Counting the bound states of the well (1 + r²)/(1 + r)⁵

In the continuum in three dimensions, H = −∇² + V(r) (ħ = 1, mass ½), with V(r) = −1000(1 + r²)/(1 + r)⁵. For E = 0, −10 and −80, limit the number N(ℓ) of levels below E with angular momentum ℓ, and the total Σ(2ℓ + 1)N(ℓ).

Limits and their constants are rounded outwards to the digits shown (lower ones down, upper ones up), before being turned into whole counts. The tables' limits and the percentages come from the printed numbers.

In t = ln r, N(ℓ) counts the levels of −d²/dt² − q below −λ², where λ = ℓ + ½ and q = r²(E − V). At E = 0, q = 1000r²(1 + r²)/(1 + r)⁵, which peaks at r ≈ 3.3. As q ≤ 88.09 ≤ 9.5², only ℓ ≤ 8 can count (Hardy). Each nodal interval needs its own share of ∫q₊^p dt, where q₊ = max(q, 0) (Bargmann for p = 1, otherwise Glaser–Martin–Grosse–Thirring):
∫q₊ dt = 1000/3 ≈ 333.33, times 1/2, gives N ≤ 166.7/λ
∫q₊² dt = 1250000/63 ≈ 19841, times 3/16, gives N ≤ 3721/λ³
∫q₊⁴ dt ≈ 1.04978×10⁸, times 945/8192, gives N ≤ 12110000/λ⁷
∫√q₊ dt ≈ 53.772, times 2/π, gives N ≤ 34.24, as V is monotonic (Calogero–Cohn)
Solvable wells in t, with y ∝ r^b, give both limits. Pöschl and Teller's c + Ay/(1 + y)² has ⌈(√(A + b²/4) − 2√(λ² − c))/b − ½⌉ levels. A negative count means none. Interval arithmetic proves:
(a) Aimed at ℓ = 0, y = r/3.3 allows q ≥ −3.8 + 352y/(1 + y)², so N ≥ ⌈18.268 − 2√(λ² + 3.8)⌉.
(b) Aimed at ℓ = 6, y = (r/3.1)^(5/4) allows q ≤ 16.95 + 300y/(1 + y)², so N ≤ ⌈13.366 − 8√(λ² − 16.95)/5⌉ for λ² > 16.95.
(c) Aimed at ℓ = 0, y = r/3 allows q ≤ 360y/(1 + y)², so N ≤ ⌈18.481 − 2λ⌉.
The table has the three integral limits that depend on λ, which are to be rounded down, and the lettered ones, which are to be rounded up. Then come the range that all the limits prove, Calogero and Cohn's included, and the true N from a validated node count.
ℓ | p=1 | p=2 | p=4 | (a) | (b) | (c) | proved | N
0 | 333.4 | 29800 | 1560000000 | 14.24 | none | 17.49 | 15–18 | 16
1 | 111.2 | 1110 | 709000 | 13.34 | none | 15.49 | 14–16 | 15
2 | 66.7 | 239 | 19900 | 11.92 | none | 13.49 | 12–14 | 13
3 | 47.7 | 86.8 | 1890 | 10.25 | none | 11.49 | 11–12 | 11
4 | 37.1 | 40.9 | 325 | 8.45 | 10.46 | 9.49 | 9–10 | 9
5 | 30.4 | 22.4 | 79.6 | 6.59 | 7.54 | 7.49 | 7–8 | 8
6 | 25.7 | 13.6 | 24.8 | 4.69 | 5.32 | 5.49 | 5–6 | 6
7 | 22.3 | 8.83 | 9.08 | 2.76 | 3.34 | 3.49 | 3–4 | 4
8 | 19.7 | 6.06 | 3.78 | 0.82 | 1.47 | 1.49 | 1–2 | 2
The total, 544, is bracketed by 15 + 42 + 60 + 77 + 81 + 77 + 65 + 45 + 17 = 479 and 18 + 48 + 70 + 84 + 90 + 88 + 78 + 60 + 34 = 570. For ℓ ≤ 8, Bargmann alone allows 2966, and all the integrals 1432. Numerically, as λ rises from ½, N drops at λ ≈ 1.041, 1.649, 2.239, 2.815, 3.378, 3.929, 4.470, 5.000, 5.521, 6.035, 6.543, 7.048, 7.556, 8.068, 8.590 and 9.121. These have Σλ ≈ 83.003 and Σλ³ ≈ 3720.2, which are 50% and 99.98% of their Lieb–Thirring limits, 166.7 and 3721.

At E = −10, q = 10r²(−1 + 100/(1 + r)⁵ + 100r²/(1 + r)⁵), which peaks at r ≈ 1.2 and vanishes at 2.96. As q ≤ 53.82 ≤ 7.5², only ℓ ≤ 6 can count. The integrals are about 113.22, 4436.6, 9277000 and 21.314, so N ≤ 56.61/λ, 831.87/λ³, 1071000/λ⁷ and 13.57.
Morse's c + A(2y − y²) has ⌈(√A − √(λ² − c))/|b| − ½⌉ levels.
(a) Aimed at ℓ = 0, y = r/1.3 allows q ≥ −2.41 + 56(2y − y²), so N ≥ ⌈6.983 − √(λ² + 2.41)⌉.
(b) Aimed at ℓ = 0, y = (r/1.2)^(3/4) allows q ≤ 55(2y − y²), so N ≤ ⌈9.389 − 4λ/3⌉.
ℓ | p=1 | p=2 | p=4 | (a) | (b) | proved | N
0 | 113.3 | 6660 | 138000000 | 5.35 | 8.73 | 6–9 | 7
1 | 37.8 | 247 | 62700 | 4.82 | 7.39 | 5–8 | 6
2 | 22.7 | 53.3 | 1760 | 4.04 | 6.06 | 5–7 | 5
3 | 16.2 | 19.5 | 167 | 3.15 | 4.73 | 4–5 | 4
4 | 12.6 | 9.13 | 28.7 | 2.22 | 3.39 | 3–4 | 3
5 | 10.3 | 4.99997 | 7.04 | 1.26 | 2.06 | 2–3 | 2
6 | 8.71 | 3.03 | 2.19 | 0.30 | 0.73 | 1 | 1
The total, 140, is bracketed by 6 + 15 + 25 + 28 + 27 + 22 + 13 = 136 and 9 + 24 + 35 + 35 + 36 + 33 + 13 = 185.

At E = −80, q = 40r²(−2 + 25/(1 + r)⁵ + 25r²/(1 + r)⁵), which peaks at r ≈ 0.43 and vanishes at 0.846. As q ≤ 21.85 ≤ 5.5², only ℓ ≤ 4 can count. The integrals are about 34.272, 528.325, 178980 and 10.610, so N ≤ 17.14/λ, 99.07/λ³, 20650/λ⁷ and 6.76.
(a) Aimed at ℓ = 3, y = r/0.43 allows q ≥ −7.19 + 29(2y − y²), so N ≥ ⌈4.885 − √(λ² + 7.19)⌉.
(b) Aimed at ℓ = 0, y = (r/0.46)^(5/4) allows q ≥ −0.91 + 22(2y − y²), so N ≥ ⌈3.252 − 4√(λ² + 0.91)/5⌉.
(c) Aimed at ℓ = 3, y = (r/0.4)^(5/2) allows q ≤ 4.52 + 72y/(1 + y)², so N ≤ ⌈2.931 − 4√(λ² − 4.52)/5⌉ for λ² > 4.52.
(d) Aimed at ℓ = 0, y = (r/0.34)² allows q ≤ 0.01 + 100y/(1 + y)², so N ≤ ⌈4.525 − √(λ² − 0.01)⌉.
ℓ | p=1 | p=2 | p=4 | (a) | (b) | (c) | (d) | proved | N
0 | 34.3 | 793 | 2650000 | 2.15 | 2.39 | none | 4.04 | 3–5 | 3
1 | 11.5 | 29.4 | 1210 | 1.81 | 1.82 | none | 3.03 | 2–4 | 2
2 | 6.86 | 6.35 | 33.9 | 1.21 | 1.11 | 1.88 | 2.03 | 2 | 2
3 | 4.90 | 2.32 | 3.21 | 0.47 | 0.34 | 0.71 | 1.03 | 1 | 1
4 | 3.81 | 1.09 | 0.56 | −0.36 | −0.43 | −0.24 | 0.03 | 0 | 0
The total, 26, is bracketed by 3 + 6 + 10 + 7 = 26 and 5 + 12 + 10 + 7 = 34.